The dipole moment μ_z of acrolein from density matrices under an energy cap

Acrolein, C₃H₄O, is the planar all-trans zigzag CH₂–CH–CH–O, numbered 1 to 4 in that order. Its chain bonds lie in the yz plane at ±30° to +y, with the even atoms towards +z, and all its angles are 120°. It has C1–C2 = 1.34, C2–C3 = 1.48, C3–O4 = 1.22 and C–H = 1.09 Å. Ĥ is the Coulomb Hamiltonian of 4 π electrons (26 more are frozen) in 4 orbitals: π₁² π₂² of Hartree–Fock (RHF) in cc-pVDZ, and the 2 virtual π combinations closest to the STO-3G space. Its rounded integrals define a finite-basis problem, not the continuum one. Energies are in mEh, with totals counted from E(RHF) = −190.776 Eh. The Fock levels are π₁ −534 (50% on O4), π₂ −393 (43% on C1), π₃ 175 (34% on C1) and π₄ 351 (37% on C2). Percentages are uncertified weights of orbitals on atoms and, below, of vectors in excitations i → a of the RHF determinant (only the largest are listed).

ψ is the lowest of 20 ¹A′ states (in Cs), and A is the dipole moment μ_z, Σqz over all charges q, about the centre of nuclear charge (in D). Operators are projected on these states. Enclose ⟨A⟩ in ψ by semidefinite programs over the 86 elements of the one- and two-electron density matrices, given the electron number N, the spin S and an upper bound U on the energy. Bounds are rounded outwards. Widths are taken from the printed bounds; other table entries, intermediate steps and diagnostics use unrounded values.

The one-electron matrix of A has the rounded eigenvalues −1.95, −1.27, 1.25, 1.64, and the frozen electrons add 0.16. Filling the unrounded ones from either end with 2 pairs gives A₋ = −6.3 ≤ A ≤ A₊ = 6. Shell by shell, RHF gives 0.1625 (frozen electrons) − 2×0.2935 (π₁) − 2×0.4139 (π₂) ≈ −1.252. Every state has ⟨O†O⟩ ≥ 0 for O ~ aa (D), a†a† (Q) and a†a (G), and ⟨O†O + OO†⟩ ≥ 0 for aaa (T1) and a†aa (T2). For O ~ a†a that keep its spin and spatial symmetry, the eigenstate ψ also obeys 6 Brillouin equations ⟨[Ĥ, O]⟩ = 0 (B) and, being the lowest, stability, ⟨[O†, [Ĥ, O]]⟩ ≥ 0 (St). So ⟨A⟩ lies between the extremes of A over all density matrices that pass these tests and have ⟨Ĥ⟩ ≤ U; no gap is needed. With U = −54.66, from full CI, verified dual solutions give these intervals, whose widths are in units of 0.256, the distance from RHF's −1.252 to the uncertified true −0.996:
conditions | largest block | seconds | energy ≥ | ⟨A⟩ | width
D and occupations ≤ 2 | 10 | 0.14 | −685 | [−6.3, 4.8] | 43
DQ | 10 | 0.14 | −70 | [−1.8, −0.1] | 6.6
DQG | 16 | 0.24 | −55.7 | [−1.22, −0.77] | 1.8
DQG + B | 16 | 0.24 | −55.7 | [−1.05, −0.93] | 0.47
DQG + T1 + T2 | 64 | 1.1 | −54.663 | [−1.006, −0.986] | 0.078
DQG + T1 + T2 + B | 64 | 0.98 | −54.663 | [−0.9986, −0.9935] | 0.020

B removes 73% of the DQG width. It cannot raise the energy bound, since the relaxed set is closed under orbital rotations. T1 and T2 take the distance from that bound to U from 1.04 to 0.003, for which a square-root law predicts a width of 0.45×√(0.003/1.04) ≈ 0.024; it is 0.02. Keeping occupations between 0 and 2, DQG + B gives [−1.06, −0.89] without D, [−1.06, −0.92] without Q and [−1.13, −0.76] without G.

On states of this N and S, with the squares O†O sorted by O's spin, the DQG certificates read, with rounded multipliers, A + 1.22 ⪰ 0.108(U − Ĥ) + squares, whose mean in ψ includes 29% from singlet G, 28% from triplet G and 26% from singlet D; and −0.77 − A ⪰ 0.107(U − Ĥ) + squares, whose mean in ψ includes 34% from singlet D, 26% from singlet G and 20% from triplet G. DQG's extreme one-electron density matrices (uncertified) differ most in:
element | of A | at the minimum | in ψ | at the maximum
π₂–π₃ | 1.15 | 0.007 | 0.044 | 0.066
π₁–π₄ | 1.36 | −0.008 | 0.022 | 0.049
π₂–π₄ | 0.93 | −0.031 | −0.016 | 0.015
π₁–π₃ | 0.6 | 0.023 | 0.031 | 0.053
The minimum has |⟨[Ĥ, O]⟩| = 48 for the rotation of π₁ into π₄, and a violated doublet T2 condition, led by a†(π₂) a(π₃) a(π₁). The maximum has |⟨[Ĥ, O]⟩| = 48 for the rotation of π₁ into π₄, and a violated doublet T2 condition, led by a†(π₂) a(π₃) a(π₁).

Looser caps give these intervals, beside the extremes over genuine states under the same cap:
cap U | all ¹A′ states (uncertified) | DQG | DQG + B | DQG + B + St
none | – | [−6.3, 6.0] | [−3.4, 3.5] | [−2.3, 1.7]
0 (RHF) | [−2.6, 0.6] | [−2.7, 0.6] | [−1.32, −0.51] | [−1.32, −0.51]
−52.9 (CISD) | [−1.28, −0.71] | [−1.36, −0.63] | [−1.08, −0.90] | [−1.08, −0.90]
−54.66 (full CI) | [−1.006, −0.986] | [−1.22, −0.77] | [−1.05, −0.93] | [−1.05, −0.93]

Under the RHF and CISD caps, DQG + B gives a narrower interval than perfect knowledge of which density matrices belong to states would. With no cap, B and St leave 33% of DQG's interval, and B alone 56%. The RHF value, −1.25246, is first excluded by DQG, and DQG + T1 + T2 + B proves that correlation in this space raises ⟨A⟩ by 0.2538 to 0.2590 D. ⟨A⟩ is negative, as DQ is the first to prove.